Barta bounds for the 3pπ level of ArH¹⁸⁺ at R = 0.6

An electron in ℝ³ has H = −½Δ − 18/r_A − 1/r_B in atomic units, with A and B fixed 0.6 apart. With ξ = (r_A+r_B)/0.6 and η = (r_B−r_A)/0.6, 3pπ is ρe^(iφ)f(ξ)g(η), in cylindrical ρ and φ, where f has one node and g has no node. We enclose its energy E without any integral.

Bounds are rounded outwards (lower ones down, upper ones up). Gaps come from the printed bounds.

For E = −(50/9)p², 2r_Ar_B(H−E) acts on fg as the sum of
X = −(ξ²−1)∂² − 4ξ∂ + p²(ξ²−1) − 11.4ξ and Y = −(1−η²)∂² + 4η∂ + p²(1−η²) − 10.2η.
X's second eigenvalue α and Y's lowest β grow with p and cancel at 3pπ, so α + β ≥ 0 at some p proves E ≥ −(50/9)p². Barta's inequality, applied between the nodes, keeps them within the ranges of Xf/f and Yg/g for trial functions with the right numbers of nodes. These ratios have poles unless Xf and Yg vanish at the nodes.

From below, take p = 1.86, t = (ξ−1)/(ξ+1) in [0,1), and f = (ξ+1)^(1.07) e^(−1.86ξ)h(t). Then Xf/f has the term (3.72×3.07 − 11.4)ξ ≥ 0.0204, and the rest is −6.1204 − 2.2149t − [t(1−t)²h″ + (2 − 7.3t − 2.14t²)h′]/h. Put h = (t−0.255)exp(∫v dt) with v ≈ 0.0023, which makes Xf vanish at 0.255. That makes the rest
1.7181 − 0.0500t + 0.0003t² − (5×10⁻⁶)t³,
which runs from 1.7181 at t = 0 to 1.6685 at 1. Adding the ξ term's 0.0204, α ≥ 1.688.
Put g = exp(∫v dη) with v = 2.26 − 0.12η. Then Yg/g = 3.4596 − 10.2η − 3.4596η² − (1−η²)(4.9876 − 0.5424η + 0.0144η²) + 4η(2.26 − 0.12η)
= −1.528 − 0.6176η + 1.0336η² − 0.5424η³ + 0.0144η⁴,
whose turning and end values are 0.6800 at η = −1, −1.6456 at 0.47, −1.6318 at 0.85 and −1.6400 at 1. So β ≥ −1.646, α + β ≥ 0.042, and E ≥ −(50/9)(1.86)² ≥ −19.22. Here and below, coefficients are shown rounded, but each step and value uses the exact ones.

From above, take p = 1.83, and f = (ξ+1)^(1.11) e^(−1.83ξ)h(t). Then Xf/f has the term (3.66×3.11 − 11.4)ξ ≤ −0.0174, and the rest is −6.283 − 2.342t − [t(1−t)²h″ + (2 − 7.1t − 2.22t²)h′]/h. Put h = (t−0.261)exp(∫v dt) with v ≈ 0.015, which makes Xf vanish at 0.261. That makes the rest
1.350 + 0.038t + 0.004t² − 0.0002t³,
which runs from 1.350 at t = 0 to 1.392 at 1. Adding the ξ term's −0.0174, α ≤ 1.38.
Put g = exp(∫v dη) with v = 2.5 − 0.43η. Then Yg/g = 3.349 − 10.2η − 3.349η² − (1−η²)(5.82 − 2.15η + 0.185η²) + 4η(2.5 − 0.43η)
= −2.471 + 1.95η + 0.566η² − 2.15η³ + 0.185η⁴,
whose turning and end values are −1.520 at η = −1, −3.031 at −0.46, −1.520 at 0.68 and −1.920 at 1. So β ≤ −1.51, α + β ≤ −0.13, and E ≤ −(50/9)(1.83)² ≤ −18.60.

At p = 1.86, α's floor 1.688 becomes −0.68 with the node 0.255 at 0.245 and 0.85 with the node 0.255 at 0.265. At p = 1.86, β's floor −1.646 becomes −10.68 without the coefficient 2.26 and −1.86 without the coefficient −0.12. Without (ξ+1)^(1.07), Xf/f would fall like −3.96ξ and give no bound.

Tuning p, the nodes and the polynomials in the two exponents, of the listed degrees in t and η, gives these bounds on E. It starts from a fit to the finite-difference results below. The slack is how far the floors lie under α and β at the true p.
degrees | lower | upper | gap/(−E) | slack under α, β | time
1, 0 | −36.3 | −7.5 | 151% | 4×10⁻⁵, 9 | 80 ms
1, 1 | −19.2 | −16.7 | 13% | 4×10⁻⁵, 0.09 | 70 ms
2, 2 | −19.09 | −18.85 | 1.3% | <10⁻⁶, 0.02 | 90 ms
2, 3 | −19.071 | −19.025 | 0.24% | <10⁻⁶, 0.003 | 0.1 s
3, 4 | −19.0674 | −19.0604 | 0.037% | <10⁻⁶, 0.0009 | 0.1 s
4, 6 | −19.06630 | −19.06592 | 0.0020% | <10⁻⁶, 7×10⁻⁵ | 0.1 s
5, 8 | −19.066213 | −19.066180 | 0.00017% | <10⁻⁶, 1×10⁻⁵ | 0.1 s

Finite differences, uncertified, give E ≈ −19.0662 and α = −β ≈ 1.641, with f vanishing at t ≈ 0.256. At degree 2, the best Yg/g touches its floor at 0.48 (weight 0.73) and 1.00 (weight 0.27), the weights being the Lagrange multipliers of the search for the highest floor. As a distribution these have ⟨η⟩ = 0.62 and ⟨η²⟩ = 0.44, against the true 0.61 and 0.44.